Ising ring of five spins with a uniform cavity mode

With Pauli matrices X, Y, Z, and no cut-off on the quanta, whose energy is the unit,
H = h + a†a + gV(a + a†), g = 0.5,
h = Z₁ + Z₂ + Z₃ + Z₄ + Z₅ − 0.25(Z₁Z₂ + Z₁Z₅ + Z₂Z₃ + Z₃Z₄ + Z₄Z₅),
V = X₁ + X₂ + X₃ + X₄ + X₅.
Enclose the lowest energy E.

Bounds, which may include a small safety margin, are rounded outwards (lower ones down, upper ones up). Gaps come from the printed numbers.

h has the lowest level −6.250. With |A|² = A†A, dropping |a + gV|² leaves h − 0.25V² ≥ −8.396, where
V² = 5 + 2(X₁X₂ + X₁X₃ + X₁X₄ + X₁X₅ + X₂X₃ + X₂X₄ + X₂X₅ + X₃X₄ + X₃X₅ + X₄X₅).
The bound ignores the commutators
C = [h, V] = 2i(Y₁ + Y₂ + Y₃ + Y₄ + Y₅) − 0.5i(Y₁Z₂ + Z₁Y₂ + Y₁Z₅ + Z₁Y₅ + Y₂Z₃ + Z₂Y₃ + Y₃Z₄ + Z₃Y₄ + Y₄Z₅ + Z₄Y₅),
D = [V, C] = −4(Z₁ + Z₂ + Z₃ + Z₄ + Z₅) − 2(Y₁Y₂ − Z₁Z₂ + Y₁Y₅ − Z₁Z₅ + Y₂Y₃ − Z₂Z₃ + Y₃Y₄ − Z₃Z₄ + Y₄Y₅ − Z₄Z₅),
C†C = 22.5 − 4(Z₁ + Z₂ + Z₃ + Z₄ + Z₅) + 0.5(X₁X₂ + Z₁Z₃ + Z₁Z₄ + X₁X₅ + X₂X₃ + Z₂Z₄ + Z₂Z₅ + X₃X₄ + Z₃Z₅ + X₄X₅) + 8(Y₁Y₂ + Y₁Y₅ + Y₂Y₃ + Y₃Y₄ + Y₄Y₅) + 8.5(Y₁Y₃ + Y₁Y₄ + Y₂Y₄ + Y₂Y₅ + Y₃Y₅) − 2(Y₁Y₂Z₃ + Z₁Y₂Y₃ + Y₁Z₂Y₄ + Z₁Y₂Y₄ + Y₁Y₂Z₅ + Y₁Z₂Y₅ + Y₁Y₃Z₄ + Y₁Z₃Y₄ + Y₁Y₃Z₅ + Z₁Y₃Y₅ + Y₁Z₄Y₅ + Z₁Y₄Y₅ + Y₂Y₃Z₄ + Z₂Y₃Y₄ + Y₂Z₃Y₅ + Z₂Y₃Y₅ + Y₂Y₄Z₅ + Y₂Z₄Y₅ + Y₃Y₄Z₅ + Z₃Y₄Y₅) − 4(Y₁Z₂Y₃ + Z₁Y₂Y₅ + Y₁Y₄Z₅ + Y₂Z₃Y₄ + Y₃Z₄Y₅) + 0.5(Y₁Z₂Y₃Z₄ + Y₁Z₂Z₃Y₄ + Z₁Y₂Y₃Z₄ + Z₁Y₂Z₃Y₄ + Y₁Y₂Z₃Z₅ + Y₁Z₂Y₃Z₅ + Z₁Y₂Z₃Y₅ + Z₁Z₂Y₃Y₅ + Y₁Z₂Y₄Z₅ + Y₁Z₂Z₄Y₅ + Z₁Y₂Y₄Z₅ + Z₁Y₂Z₄Y₅ + Y₁Y₃Z₄Z₅ + Y₁Z₃Y₄Z₅ + Z₁Y₃Z₄Y₅ + Z₁Z₃Y₄Y₅ + Y₂Z₃Y₄Z₅ + Y₂Z₃Z₄Y₅ + Z₂Y₃Y₄Z₅ + Z₂Y₃Z₄Y₅).

Eigenstates have ⟨[H, Va]⟩ = ⟨(C − V)a − gV²⟩ = 0. Adding cg times this and its adjoint turns the square into |a + g(1 − c)V − gcC|², and leaves h − g²[(1 + c²)V² − c(1 − c)D + c²C†C]. Its lowest level, a lower bound on E for any c, is at least −8.126 at c = 0.05, −7.935 at 0.1, −7.823 at 0.15, −7.949 at 0.2 and −8.333 at 0.25 (near the best of eleven values tried, 10 ms in all). For c = 0.15 the operator is
h − 0.255625V² + 0.031875D − 0.005625C†C.

The adiabatic bound works with the coordinate q = (a + a†)/2 instead. The zero-point energy of an oscillator of frequency κ gives a†a ≥ (1 − κ²)q² − (1 − κ)/2, and what is left can be minimized at each q. The lowest level of h + qV is concave in q, so it lies above its chords, and its slope is at most 5 in size. At q = 0, ±0.4, …, ±3.2 it is at least −6.251, −6.514, −7.272, −8.431, −9.874, −11.499, −13.239, −15.051, −16.91. With κ = 0.05 the worst piece is −2.799 − 4.35q + 0.9975q² − 0.475, at q ≈ 2.180, so E ≥ −8.017. A finer and wider grid gives −8.006 at κ = 0.05, and a coherent state at q = 2.2 gives E ≤ −7.517.

Ritz gives −6.566 with 1 quantum, −6.741 with 2, −7.061 with 4, −7.486 with 8 and −7.59540 with 16. From below, E ≥ x if every 32×32 pivot Fₙ = h + n − x − (n + 1)g²VFₙ₊₁⁻¹V is positive, where a completed square shows Fₙ ≥ n/2 for large n. With that and Ritz at 38 quanta, E is in [−7.5956047, −7.5956046] (0.1 s). Relative to the shift from h's level (≈ 1.35) the gaps are 59% (square), 17% (commutator) and 30% (adiabatic).

uncertified means | h | V² | D | C†C
lowest level at c = 0 | −4.79 | 14.41 | 24.70 | 11.90
at c = 0.15 | −3.90 | 17.58 | 19.91 | 10.32
Ritz state, with ⟨a†a⟩ ≈ 4.4 | −3.06 | 19.20 | 14.23 | 33.51

As g varies, with the lower bounds on the left:
g | square | commutator (c) | adiabatic (κ) | E | coherent state
0.125 | −6.330 | −6.286 (0.2) | −6.281 (0.94) | [−6.271, −6.270] | −6.249
0.25 | −6.596 | −6.404 (0.2) | −6.376 (0.75) | [−6.340, −6.339] | −6.249
0.375 | −7.162 | −6.685 (0.25) | −6.602 (0.35) | [−6.515, −6.514] | −6.249
0.5 | −8.396 | −7.823 (0.15) | −8.006 (0.05) | [−7.596, −7.595] | −7.517
0.75 | −14.777 | −14.646 (0.05) | −15.064 (0) | [−14.574, −14.573] | −14.558
1 | −25.361 | −25.309 (0.03) | −25.771 (0) | [−25.274, −25.273] | −25.269